Barta's bound for the XY model on a pentagonal trapezohedron

For 12 spins 1/2, H = Σ (SᵢˣSⱼˣ + SᵢʸSⱼʸ) over 20 bonds: the path 1–2–…–10, 1–10, 1–11, 2–12, 3–11, 4–12, 5–11, 6–12, 7–11, 8–12, 9–11, 10–12. Bound the lowest energy E with total Sᶻ = 0, and the step from E to the lowest energy with Sᶻ = 1.

Bounds are rounded outwards (lower ones down, upper ones up) unless marked “about”. Errors and the step's range come from the printed bounds.

Rotating the sublattice {1,3,5,7,9,12} by π about z (Marshall) makes every exchange element −1/2, so E ≥ min Hψ/ψ for any ψ > 0 on the 924 configurations with 6 spins down. If a counts antiparallel bonds, ψ = 1 has Hψ/ψ = −0.5a. As a is at most 20 and averages 20×2×6×6/(12×11) = 120/11, −10 ≤ E ≤ −5.454.

Take ψ = tᵃ with t = 1.14. Exchanging an antiparallel bond's spins adds −½t^(the change in a) to the diagonal energy. The worst configuration at each a:
a | configurations | down spins of the worst | Hψ/ψ
20 | 2 | {2,4,6,8,10,11} | −½(10t⁻⁴ + 10t⁻⁶) ≥ −5.239
16 | 20 | {1,2,4,6,8,11} | −½(t⁴ + 4t⁻² + 11t⁻⁴) ≥ −5.640
14 | 100 | {1,2,4,6,7,9} | −½(8 + 6t⁻²) ≥ −6.309
12 | 310 | {1,2,4,5,7,8} | −½(2t² + 10) ≥ −6.300
10 | 342 | {1,3,4,7,8,11} | −½(t⁴ + 6t² + 3) ≥ −6.244
8 | 140 | {1,2,3,6,7,11} | −½(5t⁴ + 2t² + 1) ≥ −6.023
6 | 10 | {1…5,11} | −½(6t⁴) ≥ −5.067
So E ≥ −6.309. Raising t worsens the row a = 12, and lowering it a = 14. Numerically, those values of a hold 42% and 22% of the true state's weight.

For comparison, a star of d bonds with Sᶻ = m has its lowest level at −Δ/4 − ½√((d+1)²/4 + (Δ² − 1)m²) if |m| ≤ (d − 1)/2, where Δ = 0 is the zz coupling. Its polarized states, at Δd/4, lie higher. H is the sum of the stars of 3 and 5 bonds around {1,3,5,7,9,12}, with the minima −4/4 and −6/4, so E ≥ −5×1 − 1.5 = −6.5.

The eigenvector certifies −5.79241 ≤ E ≤ −5.79240. Barta's and Rayleigh's bounds, each optimized, with parameters counted after symmetry and errors relative to that upper end:
  tᵃ (1 parameter): −6.303 (8.8%) and −5.740 (0.90%)
  a factor per bond (2 parameters): −6.303 (8.8%) and −5.760 (0.56%)
  + pairs at distance 2 (5 parameters): −5.991 (3.4%) and −5.7882 (0.073%)
  + all pairs (6 parameters): −5.920 (2.2%) and −5.7892 (0.055%)
Rayleigh's best t is about 1.139, and at its unrounded value Barta's bound is about −6.311.

With 5 spins down, such functions give [−5.731, −5.616]. So by them alone the step lies between −5.731 + 5.7892 = 0.0582 and −5.616 + 5.92 = 0.304. That sector's eigenvector certifies [−5.61801, −5.61800], and the two eigenvectors narrow the difference to [0.17439, 0.17441].